Ground-state bootstrap of a circuit of four Josephson junctions on three islands

Superconducting islands 1, 2 and 3 and the ground, 0, are joined by the junctions 1–0, 1–2 (area 0.5, flux phase π), 1–3 and 2–0. A junction of the default area, 1, has capacitance C and Josephson energy 10, in units of e²/2C. A further capacitance 2C joins each of 1–0, 2–0 and 3–0. H = 4nᵀc⁻¹n + V, where c is the capacitance matrix in units of C, nⱼ = −i ∂/∂φⱼ counts Cooper pairs, with no cut-off, and
  V = −10 cos φ₁ − 10 cos φ₂ − 10 cos(φ₁ − φ₃) + 5 cos(φ₁ − φ₂).
Bound the ground energy E₀ on both sides.

Bounds, including derived ones, are rounded outwards (lower ones down, upper ones up). Gaps and growth factors come from the printed numbers.

Here c = [4.5, −0.5, −1; −0.5, 3.5, 0; −1, 0, 3], so the charging energy is (42n₁² + 12n₁n₂ + 28n₁n₃ + 50n₂² + 4n₂n₃ + 62n₃²)/43. The ground state is invariant under (φ₁, φ₂, φ₃) → (−φ₁, −φ₂, −φ₃). For an angle θ, write i[H, θ] = 2κm with [θ, m] = i, and V′ = i[m, V]. The stationarity of m sin tθ is the recursion 2κt⟨m cos tθ m⟩ = ⟨V′ sin tθ⟩ − ½κt³⟨cos tθ⟩. For instance, at t = 1:
  θ = φ₁: κ = 42/43, m = (21n₁ + 3n₂ + 7n₃)/21, V′ = (210 sin φ₁ + 30 sin φ₂ + 140 sin(φ₁ − φ₃) − 90 sin(φ₁ − φ₂))/21
    ⟨m cos θ m⟩ = (4515 − 441⟨cos φ₁⟩ − 1935⟨cos φ₂⟩ + 3010⟨cos φ₃⟩ − 4515⟨cos 2φ₁⟩ − 645⟨cos(φ₁ + φ₂)⟩ + 645⟨cos(φ₁ − φ₂)⟩ − 3010⟨cos(2φ₁ − φ₃)⟩ + 1935⟨cos(2φ₁ − φ₂)⟩)/1764
  θ = φ₁ − φ₃: κ = 76/43, m = (7n₁ + n₂ − 12n₃)/19, V′ = (70 sin φ₁ + 10 sin φ₂ + 190 sin(φ₁ − φ₃) − 30 sin(φ₁ − φ₂))/19
    ⟨m cos θ m⟩ = (4085 + 1505⟨cos φ₃⟩ − 722⟨cos(φ₁ − φ₃)⟩ − 645⟨cos(φ₂ − φ₃)⟩ − 1505⟨cos(2φ₁ − φ₃)⟩ − 215⟨cos(φ₁ + φ₂ − φ₃)⟩ + 215⟨cos(φ₁ − φ₂ − φ₃)⟩ − 4085⟨cos(2φ₁ − 2φ₃)⟩ + 645⟨cos(2φ₁ − φ₂ − φ₃)⟩)/2888

For a real periodic F, H is the local energy ε = (H exp F)/exp F plus a positive form in the operators ∂ⱼ − ∂ⱼF. Take
  F = 1.6 cos φ₁ + 1.7 cos φ₂ + 1.4 cos(φ₁ − φ₃) − 0.5 cos(φ₁ − φ₂)
  ∂₁F = −1.6 sin φ₁ − 1.4 sin(φ₁ − φ₃) + 0.5 sin(φ₁ − φ₂)
  ∂₂F = −1.7 sin φ₂ − 0.5 sin(φ₁ − φ₂)
  ∂₃F = 1.4 sin(φ₁ − φ₃)
  ε = (−21049 − 32540 cos φ₁ − 31620 cos φ₂ − 6272 cos φ₃ + 5376 cos 2φ₁ + 1632 cos(φ₁ + φ₂) − 32360 cos(φ₁ − φ₃) + 15868 cos(φ₁ − φ₂) + 7225 cos 2φ₂ + 1680 cos(φ₂ − φ₃) + 6272 cos(2φ₁ − φ₃) − 2880 cos(2φ₁ − φ₂) + 952 cos(φ₁ + φ₂ − φ₃) − 952 cos(φ₁ − φ₂ − φ₃) − 3740 cos(φ₁ − 2φ₂) + 7448 cos(2φ₁ − 2φ₃) − 1680 cos(2φ₁ − φ₂ − φ₃) + 1000 cos(2φ₁ − 2φ₂))/4300
A sum of squares proves ε ≥ −20.4, so E₀ ≥ −20.4. With more harmonics,
  F = 1.58 cos φ₁ + 2.07 cos φ₂ + 1.86 cos(φ₁ − φ₃) − 0.52 cos(φ₁ − φ₂) − 0.09 cos 2φ₂ − 0.11 cos(2φ₁ − 2φ₃)
  ε = (−3044769 − 3162784 cos φ₁ − 2782924 cos φ₂ − 822864 cos φ₃ + 524244 cos 2φ₁ + 155052 cos(φ₁ + φ₂) − 2575408 cos(φ₁ − φ₃) + 1537764 cos(φ₁ − φ₂) + 891225 cos 2φ₂ + 232128 cos(φ₂ − φ₃) + 822864 cos(2φ₁ − φ₃) − 295776 cos(2φ₁ − φ₂) − 17064 cos(φ₁ + 2φ₂) + 154008 cos(φ₁ + φ₂ − φ₃) + 97328 cos(φ₁ − 2φ₃) − 154008 cos(φ₁ − φ₂ − φ₃) − 456552 cos(φ₁ − 2φ₂) − 186300 cos 3φ₂ + 980248 cos(2φ₁ − 2φ₃) − 232128 cos(2φ₁ − φ₂ − φ₃) + 108160 cos(2φ₁ − 2φ₂) − 13392 cos(φ₁ + 2φ₂ − φ₃) − 27456 cos(φ₁ + φ₂ − 2φ₃) + 13392 cos(φ₁ − 2φ₂ − φ₃) + 41184 cos(φ₁ − 3φ₂) + 8100 cos 4φ₂ − 97328 cos(3φ₁ − 2φ₃) − 18216 cos(2φ₁ + φ₂ − 2φ₃) + 18216 cos(2φ₁ − φ₂ − 2φ₃) − 310992 cos(3φ₁ − 3φ₃) + 27456 cos(3φ₁ − φ₂ − 2φ₃) + 1584 cos(2φ₁ + 2φ₂ − 2φ₃) − 1584 cos(2φ₁ − 2φ₂ − 2φ₃) + 18392 cos(4φ₁ − 4φ₃))/430000
Now ε ≥ −20.03, so E₀ ≥ −20.03.

At level L, an operator O combines products of up to L of V's exponentials, and of up to L − 1 with one nⱼ. Every state has ⟨O†O⟩ ≥ 0, and the ground state is stationary and has ⟨O†[H, O]⟩ ≥ 0 too. The least and greatest ⟨H⟩ that they allow bound E₀, by exactly checked semidefinite duals. The gap is from the lower bound to the best trial energy, relative to the zero-point energy, E₀ − min V ≈ 5.82.

L | operators | lower, from ⟨O†O⟩ alone | lower | upper | gap | seconds
1 | 12 | −19.71 | −19.61 | none | 0.074 | 0.1
2 | 62 | −19.200 | −19.1845 | −18.04 | 9.3×10⁻⁴ | 6

Trial states give E₀ ≤ −18.18 (a product state) and E₀ ≤ −19.1791 (all |nⱼ| ≤ 9). With constraints left out at level 2:

restriction | lower | distance from the best trial energy grows by
no exponential multiplies an nⱼ | −19.252 | ×14
⟨O†[H, O]⟩ ≥ 0 only at level 1, stationarity kept | −19.199 | ×3.7
no product of two exponentials | −19.214 | ×6.5
no new operator uses φ₁ | −19.201 | ×4.1
no new operator uses φ₁ − φ₃ | −19.34 | ×30

The constraints bound other means too. The last two columns are uncertified.

mean of | certified at level 2, with ⟨H⟩ ≤ the trial energy | an optimum of ⟨O†O⟩ ≥ 0 at level 1 | product state
cos φ₁ | [0.8392, 0.8416] | 0.82 | 0.91
cos(φ₁ − φ₂) | [0.6070, 0.6107] | 0.53 | 0.76
cos(φ₁ − φ₃) | [0.8528, 0.8542] | 0.85 | 0.78
cos φ₂ | [0.8154, 0.8185] | 0.80 | 0.84
n₁² | [1.2690, 1.2769] | 1.07 | 1.29
n₁n₂ | [0.1660, 0.1697] | 0.14 | 0 within 10⁻⁴
n₃² | [0.8369, 0.8462] | 0.72 | 0.82

The mean of 5 cos(φ₁ − φ₂) is provably positive, so that term is frustrated. O = −sin φ₁ + 0.6 sin φ₂ + 0.4 sin(φ₁ − φ₃) − 0.1 sin(φ₁ − φ₂) has zero mean, ⟨O[H, O]⟩ ≤ 0.944 and ⟨O²⟩ ≥ 0.519, so E₁ − E₀ ≤ 1.819 (diagonalization gives 1.687). With a flux phase of 0 on junction 1–2 instead, level 2 and a trial state put E₀ in [−26.9749, −26.9724], lower by at least 7.78.